Weighted clusters for the spin-1/2 Heisenberg model on a modulated simple cubic lattice, J = (−1, 1, 0.8, 0.4)

Spins 1/2 sit on an infinite simple cubic lattice with a periodic pattern of couplings. Its 3D cell has eight sites (A1, A2, B1 to B4, C1, C2), and B2(−1,0,−1) is B2 shifted by (−1,0,−1) cells. Each cell's 24 bonds form four symmetry classes:
class 1, J₁ = −1: A1–B1, A1–B2(−1,0,−1), A2–B3(1,−1,1), A2–B4 (making three-site paths)
class 2, J₂ = 1: A1–B3, A1–B3(0,−1,0), A1–B4, A1–B4(0,0,−1), A2–B1, A2–B1(0,0,1), A2–B2, A2–B2(0,−1,0) (making sheets)
class 3, J₃ = 0.8: B1–C1, B1–C1(0,−1,0), B2–C1, B2–C1(0,0,1), B3–C2, B3–C2(0,0,−1), B4–C2, B4–C2(0,−1,0) (making sheets)
class 4, J₄ = 0.4: B1–C2(1,−1,0), B2–C2, B3–C1, B4–C1(−1,0,0) (making three-site paths)
H = Σ J Sᵢ·Sⱼ counts each bond once, with ħ = 1. Bound the ground-state energy per site, e.

Bounds are rounded outwards (lower ones down, upper ones up). Unless stated otherwise, gaps and percentages come from the printed numbers.

Let c₁, c₂, c₃, c₄ be the means of ⟨S·S⟩ over each class. Then e = −0.5 c₁ + c₂ + 0.8 c₃ + 0.2 c₄. Adding angular momenta shows −c₁ ≥ −1/4 on a bond, 4c₂ ≥ −3/2 on a four-arm star (A1, B3, B4, B3(0,−1,0), B4(0,0,−1)), 4c₃ ≥ −3/2 on a four-arm star (C1, B1, B2, B1(0,1,0), B2(0,0,−1)) and 2c₂ + 2c₃ + c₄ ≥ −7/4 on a five-arm star (B1, A2, C1, A2(0,0,−1), C1(0,−1,0), C2(1,−1,0)). Multiplying by 0.5, 0.15, 0.1 and 0.2 and summing gives e ≥ −0.8500.

Any state bounds e from above. These repeat a unit along the given cell vectors, perhaps with commuting or disjoint gates on top, so that interval arithmetic can evaluate them on the infinite lattice.
optimized unit | repeated by | e ≤
eight unentangled spins | (1,0,0) (0,1,0) (0,0,1) | −0.525 + 10⁻⁶
eight spins with 24 commuting gates exp(−iθSᶻSᶻ), one a bond, in local axes | (1,0,0) (0,1,0) (0,0,1) | −0.6341
two 12-site clusters | (1,0,0) (1,−1,3) (0,1,0) | −0.6074
one 16-site cluster joined by four 4-site gates | (1,0,0) (1,−1,1) (0,1,1) | −0.6473

For Anderson's cluster bound, spread one cell's total couplings, −4 for c₁, 8 for c₂, 6.4 for c₃ and 1.6 for c₄, over the matching terms in a cluster, to make an operator W. Averaged over its symmetry copies, ⟨W⟩ = 8e in the ground state, so e ≥ λ/8 for its lowest eigenvalue λ. The weights can be tuned, and other terms added with weights that cancel over equivalent places, since neither changes that average. These are six of 50 clusters tried with tuned weights, each the best trade-off of bound and simplicity in its size range, except V, picked as a weaker contrast:
I, a square with two of its 16 neighbours: A1, B1, C1, B3, A2, A2(0,0,−1)
II, B1 with five of its six neighbours and two further sites: B1, A1, A2, A2(0,0,−1), C1, C1(0,−1,0), B3, B3(0,−1,0)
III, B1 with its six neighbours and four further sites: B1, A1, C2(1,−1,0), A2, A2(0,0,−1), C1, C1(0,−1,0), B3, B3(0,−1,0), B4, B4(0,0,−1)
IV, B1 with its six neighbours and six further sites: B1, A1, C2(1,−1,0), A2, A2(0,0,−1), C1, C1(0,−1,0), B3, B3(0,−1,0), B3(1,−1,0), B3(1,−1,1), B4, B4(0,0,−1)
V, C1 with its six neighbours and six further sites: C1, B3, B4(1,0,0), A2(1,0,0), A2(−1,1,−1), B1, B2, B1(0,1,0), B2(0,0,−1), A1, A1(1,0,0), A1(0,1,0), A1(1,0,1)
VI, a class-1 bond with its ten neighbours and four further sites: A1, B1, B2(−1,0,−1), C2(1,−1,0), A2, A2(0,0,−1), B4, B4(0,0,−1), B3, B3(0,−1,0), C1, C1(0,−1,0), B3(1,−1,0), B3(1,−1,1), B4(1,0,0), B4(1,−1,0)

The table has certified lower bounds on e, with the number of free weights in brackets. The gap is from a row's best bound to the best trial state's energy, relative to that energy's magnitude, 0.6473.
cluster | sites | bonds by class | equal weights | tuned weights | added pair terms | added four-site terms | gap | seconds
I | 6 | 1+3+1+1 | −0.9434 | −0.8672 (1) | none free | none free | 34% | <0.1
II | 8 | 1+4+2+2 | −0.7997 | −0.7706 (1) | none free | none free | 19% | 0.3
III | 11 | 3+6+2+3 | −0.7884 | −0.7438 (4) | −0.7238 (6) | −0.7238 (8) | 12% | 0.6
IV | 13 | 5+6+4+3 | −0.8052 | −0.7330 (6) | −0.7237 (10) | not run | 12% | 2
V | 13 | 6+4+4+2 | −0.8719 | −0.8688 (1) | −0.8618 (2) | none free | 33% | 0.8
VI | 16 | 6+6+6+5 | −0.7634 | −0.7231 (9) | −0.7128 (22) | not run | 10% | 25
On VI, tuned weights close 35% of the gap from −0.7634 and added pair terms 8.9%. The 11 sites of III beat the 13 of V by 0.138.

Number the sites of VI from 1 to 16. Each row's terms share its weight evenly.
for | terms | equal weight | mean in a ground state of that W | tuned weight
c₁ | 1–2 | −2/3 | 0.098 | −3.5
c₁ | 1–3 | −2/3 | 0.242 | 0
c₁ | 5–7, 6–8 | −4/3 | 0.207 | 0.24
c₁ | 5–14, 6–13 | −4/3 | 0.180 | −0.74
c₂ | 1–7, 1–8 | 8/3 | −0.363 | 2.17
c₂ | 1–9, 1–10 | 8/3 | −0.374 | 2.43
c₂ | 2–5, 2–6 | 8/3 | −0.361 | 3.4
c₃ | 2–11, 2–12 | 32/15 | −0.329 | 3.66
c₃ | 4–13, 4–14 | 32/15 | −0.341 | 1.46
c₃ | 4–15, 4–16 | 32/15 | −0.381 | 1.28
c₄ | 2–4 | 0.32 | −0.003 | 0.68
c₄ | 9–11, 10–12 | 0.64 | −0.052 | 0.8
c₄ | 11–15, 12–16 | 0.64 | −0.255 | 0.12
Equal weights let c₁ be 0.098 on 1–2 but 0.242 on the equivalent 1–3. Tuning gives these two terms the weights −3.5 and 0, and both means become 0.159 in a mixture of the tuned W's lowest states. For total Sᶻ = 2, 3, 4, 5, 6, W's lowest levels are −5.7843, −5.7843, −5.7843, −5.7842, −4.2922, and no other sector goes below the least of them. With these rounded weights, interval Cholesky factorization proves W ≥ −5.7844, so e ≥ −0.7231.

That optimum still tells apart operators that the lattice makes equivalent. Added terms equalize the sets (a), (b) and (c) in turn, each the best of up to four tried, using four of the 13 further free weights.
set | added terms | mean just before its turn | weight
(a) | S·S on 1–11, 1–12 | −0.127 | −0.79
(a) | S·S on 4–5, 4–6 | −0.061 | 0.79
(b) | S·S on 2–9, 2–10 | −0.104 | −0.21
(b) | S·S on 2–13, 2–14 | −0.081 | 0.63
(b) | S·S on 3–7, 3–8 | −0.216 | −0.42
(c) | S·S on 1–13, 1–14 | −0.152 | 0.05
(c) | S·S on 3–5, 3–6 | −0.310 | −0.05
The 13 earlier weights are now −3.89, −0.64, 0.22, 0.31, 2.11, 2.14, 3.75, 4.17, 1.15, 1.08, 1.09, 0.4, 0.11. With this rounding, W ≥ −5.7286, so e ≥ −0.7161, a gain of 0.007. With unrounded weights, the three steps bring 49%, 43% and 8% of the gain. The table's −0.7128 comes from a separate certificate, with all 22 free weights tuned to seven decimals.

The best lower bound is the table's entry for VI with added pair terms, whose certificate isn't printed. So −0.7128 ≤ e ≤ −0.6473, which is 0.1223 to 0.1878 below the unentangled state's −0.525. Diagonalizing 16 sites with periods (1,0,0) (1,−1,1) (0,1,1) gives an uncertified −0.7121.
uncertified mean | optimum of cluster VI | best trial state | difference × coefficient in e
c₁ | 0.1398 | 0.1882 | −0.0242
c₂ | −0.3532 | −0.3200 | 0.0332
c₃ | −0.3699 | −0.3345 | 0.0283
c₄ | 0.0318 | 0.1713 | 0.0279
The last column adds up to 0.0652, which differs from cluster VI's gap of 0.0655 owing to rounding.

Retuning cluster IV, without added terms, at other values of J₂ gives these bounds, beside its uncertified means:
J₂ | e ≥ | c₁ | c₂ | c₃ | c₄
0.25 | −0.5328 | 0.20 | −0.18 | −0.47 | −0.04
0.5 | −0.5849 | 0.19 | −0.24 | −0.45 | −0.03
0.75 | −0.6537 | 0.17 | −0.30 | −0.42 | −0.03
1.25 | −0.8179 | 0.13 | −0.35 | −0.38 | −0.05
1.5 | −0.9058 | 0.12 | −0.36 | −0.38 | −0.06
2 | −1.0861 | 0.10 | −0.36 | −0.37 | −0.07
Used as a trial state at another J₂, the original ground state has energy e + (c₂)(J₂ − 1), which can't be below that row's bound. Since e ≤ −0.6473, J₂ = 2 gives c₂ ≥ (−1.0861 + 0.6473)/1 ≥ −0.439 and J₂ = 0.25 gives c₂ ≤ (−0.5328 + 0.6473)/(−0.75) ≤ −0.152.